Magnetization curves of an Ising model on the simple cubic lattice, with J₁, J₂, J₃ and J₅

The infinite simple cubic lattice consists of the integer points (x, y, z), with metric R² = x² + y² + z². Each site has a spin σ = ±1, and H = Σ J σᵢσⱼ, counting each pair once, with couplings labelled by symmetry class.

class | R² | example | pairs per site
1 | 1 | (0,0,0) to (1,0,0) | 3
2 | 2 | (0,0,0) to (1,1,0) | 6
3 | 3 | (0,0,0) to (1,1,1) | 4
5 | 5 | (0,0,0) to (2,1,0) | 12

Bound the least energy per site E₀ at each magnetization M from 0 to 1, for (J₁, J₂, J₃, J₅) = (12, 3, −1, 6), (12, 2, 1, 2), (12, 13, 2, 1), (4, 3, 4, 2) and (−8, 1, 2, 1).

With spatial averages M = ⟨σ⟩ and C = ⟨σᵢσⱼ⟩, the energy per site is E = 3J₁C₁ + 6J₂C₂ + 4J₃C₃ + 12J₅C₅. An inequality that holds in every state of a small cluster can be averaged over all the cluster's symmetry images. That makes it a linear constraint on these moments in any configuration, periodic or not. Below, a, b, c, … are the values on a cluster's sites, in order, and brackets give the classes of their pairs. Coexisting domains of two structures attain the chord between their points (M, E). Kanamori's method proves a chord to be E₀ by writing E minus the chord as a sum of nonnegative terms.

For (12, 3, −1, 6), E = 36C₁ + 18C₂ − 4C₃ + 72C₅. A search of periodic cells suggests these structures, with moments (M, C₁, C₂, C₃, C₅):
I: σ = −1 only where x + y + z ≡ 0 mod 2 (2-site cell, rock-salt order); (0, −1, 1, −1, −1); E = −86
II: σ = −1 only at (0,0,0), with periods (1,1,1), (1,−1,1), (−1,1,1) (4-site cell); (1/2, 0, 0, 1, 0); E = −4
III: σ = +1 everywhere; (1, 1, 1, 1, 1); E = 122

On the pair a (0,0,0), b (2,1,0) [in class 5], L₁ = ⟨(1−a)(1−b)⟩ = 1 − 2M + C₅ ≥ 0.
On (0,0,0), (1,0,0) [in class 1], L₂ = ⟨(1−a)(1−b)⟩ = 1 − 2M + C₁ ≥ 0.
On the right triangle a (0,0,0), b (2,1,0), c (1,0,1) [ac in class 2; bc in 3; ab in 5], ⟨(a+b−c)²⟩ = 3 − 2C₂ − 2C₃ + 2C₅ ≥ 1, as the sum is odd, so L₃ = 1 − C₂ − C₃ + C₅ ≥ 0.
On a (−1,−1,0), b (0,0,0), c (1,0,0), d (0,1,0) [bc, bd in 1; ab, cd in 2; ac, ad in 5], ⟨(a+b+c+d−1)²⟩ = 5 − 8M + 4C₁ + 4C₂ + 4C₅ ≥ 1, so L₄ = 1 − 2M + C₁ + C₂ + C₅ ≥ 0.
Chord I–II is exact, as E − (164M − 86) = 46L₁ + 14L₂ + 4L₃ + 22L₄ ≥ 0.
On (0,0,0), (1,1,0) [in class 2], L₅ = ⟨(1−a)(1−b)⟩ = 1 − 2M + C₂ ≥ 0.
Chord II–III is exact, as E − (252M − 130) = 72L₁ + 36L₂ + 18L₅ + 4(1 − C₃) ≥ 0.

So in a field, with energy E − hM, M = 0 for 0 < h < 164, M = 1/2 for 164 < h < 252 and M = 1 for h > 252. A linear program at fixed M also bounds E₀, starting from the range that the one-site moment leaves each term alone (Fréchet's inequalities). The table gives its bound at the M of I and II as larger clusters are admitted, and the worst gap there, relative to the 86 by which I beats a random arrangement with the same M, which has E = 0.

M | 0 | 1/2 | gap
each term alone (Fréchet) | −130 | −4 | 51%
plus L on ≤ 3 sites | −130 | −4 | 51%
plus L on ≤ 4 sites | −86 | −4 | 0

For (12, 2, 1, 2), E = 36C₁ + 12C₂ + 4C₃ + 24C₅. The candidates are:
I: M = 0, E = −52
IV: σ = −1 only at (0,0,0), (1,1,0), (1,0,1), with periods (2,0,0), (0,2,0), (0,0,2) (8-site cell); (1/4, −1/2, 1/2, −1/2, −1/2); E = −26
II: M = 1/2, E = 4
V: σ = −1 only at (0,0,0), with periods (2,0,0), (0,2,0), (0,0,2) (8-site cell); (3/4, 1/2, 1/2, 1/2, 1/2); E = 38
III: M = 1, E = 76

On (0,0,0), (1,1,1) [in class 3], L₆ = ⟨(1−a)(1−b)⟩ = 1 − 2M + C₃ ≥ 0.
Chord I–IV is exact, as E − (104M − 52) = 12L₁ + 24L₂ + 12L₄ + 4L₆ ≥ 0.
On the cube a (0,0,0), b (1,0,0), c (0,1,0), d (1,1,0), e (0,0,1), f (1,0,1), g (0,1,1), k (1,1,1) [ab, ac, ae, bd, bf, cd, cg, dk, ef, eg, fk, gk in 1; ad, af, ag, bc, be, bk, ce, ck, df, dg, ek, fg in 2; ak, bg, cf, de in 3], ⟨(a+b+c+d+e+f+g+k−3)²⟩ = 17 − 48M + 24C₁ + 24C₂ + 8C₃ ≥ 1, so L₇ = 2 − 6M + 3C₁ + 3C₂ + C₃ ≥ 0.
Chord IV–II is exact, as E − (120M − 56) = 24L₁ + 24L₂ + 4L₇ ≥ 0.
On the sites of L₇, ⟨(a+b+c+d+e+f+g+k−5)²⟩ = 33 − 80M + 24C₁ + 24C₂ + 8C₃ ≥ 1, so L₈ = 4 − 10M + 3C₁ + 3C₂ + C₃ ≥ 0.
Chord II–V is exact, as E − (136M − 64) = 24L₁ + 24L₂ + 4L₈ ≥ 0.
Chord V–III is exact, as E − (152M − 76) = 24L₁ + 36L₂ + 12L₅ + 4L₆ ≥ 0.
So M = 0 for 0 < h < 104, M = 1/4 for 104 < h < 120, M = 1/2 for 120 < h < 136, M = 3/4 for 136 < h < 152 and M = 1 for h > 152. At M = 0 the linear program's bound, with Fréchet's inequalities always kept, drops from −52 to −56 without L₄. No other single L matters there.

For (12, 13, 2, 1), E = 36C₁ + 78C₂ + 8C₃ + 12C₅. The candidates are:
VI: σ = −1 only where y + z ≡ 0 mod 2 (2-site cell); (0, −1/3, −1/3, 1, −1/3); E = −34
VII: σ = −1 only at (0,0,0), (1,1,0), (0,0,1), with periods (2,0,0), (0,2,0), (0,0,2) (8-site cell); (1/4, −1/6, −1/6, 1/2, −1/6); E = −17
II: M = 1/2, E = 8
V: M = 3/4, E = 67
III: M = 1, E = 134

On the regular tetrahedron a (0,0,0), b (1,1,0), c (1,0,1), d (0,1,1) [all pairs in class 2], ⟨(a+b+c+d−1)²⟩ = 5 − 8M + 12C₂ ≥ 1, so L₉ = 1 − 2M + 3C₂ ≥ 0.
On the sites of L₇, ⟨(a+b+c+d+e+f+g+k−1)²⟩ = 9 − 16M + 24C₁ + 24C₂ + 8C₃ ≥ 1, so L₁₀ = 1 − 2M + 3C₁ + 3C₂ + C₃ ≥ 0.
Chord VI–VII is exact, as E − (68M − 34) = 12L₄ + 14L₉ + 8L₁₀ ≥ 0.
Chord VII–II is exact, as E − (100M − 42) = 12L₄ + 8L₇ + 14L₉ ≥ 0.
Chord II–V is exact, as E − (236M − 110) = 12L₁ + 12L₂ + 54L₅ + 8L₈ ≥ 0.
Chord V–III is exact, as E − (268M − 134) = 12L₁ + 36L₂ + 78L₅ + 8L₆ ≥ 0.
So M = 0 for 0 < h < 68, M = 1/4 for 68 < h < 100, M = 1/2 for 100 < h < 236, M = 3/4 for 236 < h < 268 and M = 1 for h > 268. At M = 0 the linear program's bound drops from −34 to −118/3 without L₄, −62 without L₉ and −42 without L₁₀. No other single L matters there.

For (4, 3, 4, 2), E = 12C₁ + 18C₂ + 16C₃ + 24C₅. The candidates are:
I: M = 0, E = −34
IV: M = 1/4, E = −17
VIII: σ = −1 only at (0,0,0), with periods (1,0,1), (1,0,−1), (0,2,0) (4-site cell); (1/2, 0, 1/3, 0, 0); E = 6
V: M = 3/4, E = 35
III: M = 1, E = 70

On the rectangle a (0,−1,0), b (−1,0,0), c (1,0,1), d (0,1,1) [ab, cd in 2; ac, bd in 3; ad, bc in 5], ⟨(a+b+c+d−1)²⟩ = 5 − 8M + 4C₂ + 4C₃ + 4C₅ ≥ 1, so L₁₁ = 1 − 2M + C₂ + C₃ + C₅ ≥ 0.
Chord I–IV is exact, as E − (68M − 34) = 18L₁ + 6L₆ + 4L₁₀ + 6L₁₁ ≥ 0.
On a (−1,0,0), b (0,0,0), c (0,1,0), d (1,1,0), e (0,0,1), f (1,0,1), g (−1,1,1), k (0,1,1) [ab, bc, be, cd, ck, ef, ek, gk in 1; ac, ae, ag, bd, bf, bk, ce, cg, df, dk, eg, fk in 2; ak, bg, cf, de in 3; ad, af, dg, fg in 5], ⟨(a+b+c+d+e+f+g+k−3)²⟩ = 17 − 48M + 16C₁ + 24C₂ + 8C₃ + 8C₅ ≥ 1, so L₁₂ = 2 − 6M + 2C₁ + 3C₂ + C₃ + C₅ ≥ 0.
Chord IV–VIII is exact, as E − (92M − 40) = 18L₁ + 10L₆ + 6L₁₂ ≥ 0.
On the sites of L₁₂, ⟨(a+b+c+d+e+f+g+k−5)²⟩ = 33 − 80M + 16C₁ + 24C₂ + 8C₃ + 8C₅ ≥ 1, so L₁₃ = 4 − 10M + 2C₁ + 3C₂ + C₃ + C₅ ≥ 0.
Chord VIII–V is exact, as E − (116M − 52) = 18L₁ + 10L₆ + 6L₁₃ ≥ 0.
Chord V–III is exact, as E − (140M − 70) = 24L₁ + 12L₂ + 18L₅ + 16L₆ ≥ 0.
So M = 0 for 0 < h < 68, M = 1/4 for 68 < h < 92, M = 1/2 for 92 < h < 116, M = 3/4 for 116 < h < 140 and M = 1 for h > 140. At M = 0 the linear program's bound drops from −34 to −40 without L₁₁. No other single L matters there.

For (−8, 1, 2, 1), E = −24C₁ + 6C₂ + 8C₃ + 12C₅. The candidates are:
IX: σ = −1 only where z ≡ 0 mod 2 (2-site cell); (0, 1/3, −1/3, −1, 1/3); E = −14
X: σ = −1 only where z ≡ 0 mod 3 (3-site cell); (1/3, 5/9, 1/9, −1/3, 1/9); E = −14
III: M = 1, E = 2

On a (0,0,−1), b (0,−1,0), c (−1,0,0), d (0,0,0), e (1,1,0), f (1,0,1), g (0,1,1), k (1,1,1), add these lines, whose means follow the arrows:
  −(ek + fk + gk) − 3(ad + bd + cd) → −12C₁
  2(ab + ac + bc) + ef + eg + fg − 2(de + df + dg) → 3C₂
  ae + bf + cg + dk → 4C₃
  af + ag + be + bg + ce + cf → 6C₅
Over 2⁸ states the least sum is −7, so L₁₄ = 7 − 12C₁ + 3C₂ + 4C₃ + 6C₅ ≥ 0.
Chord IX–X is exact, as E + 14 = 2L₁₄ ≥ 0.
On a (0,0,0), b (1,0,0), c (0,1,0), d (1,1,0), e (0,0,1), f (1,0,1), g (0,1,1) [ab, ac, ae, bd, bf, cd, cg, ef, eg in 1; ad, af, ag, bc, be, ce, df, dg, fg in 2; bg, cf, de in 3], ⟨(a−b−c+d−e+f+g)²⟩ = 7 − 18C₁ + 18C₂ − 6C₃ ≥ 1, so L₁₅ = 1 − 3C₁ + 3C₂ − C₃ ≥ 0.
On the sites of L₁₄, add:
  4d − k − 2(e + f + g) − 3(a + b + c) → −12M
  −(ek + fk + gk) − 2(ad + bd + cd) → −9C₁
  ab + ac + bc + ef + eg + fg − 2(de + df + dg) → 0, in class 2
  2dk + ae + bf + cg → 5C₃
  af + ag + be + bg + ce + cf → 6C₅
Over 2⁸ states the least sum is −10, so L₁₆ = 10 − 12M − 9C₁ + 5C₃ + 6C₅ ≥ 0.
Chord X–III is exact, as E − (24M − 22) = 2L₁₅ + 2L₁₆ ≥ 0.
So M = 1/3 for 0 < h < 24 and M = 1 for h > 24.

The searches whose results were kept took 0.3 s, with candidate clusters and inequalities already listed.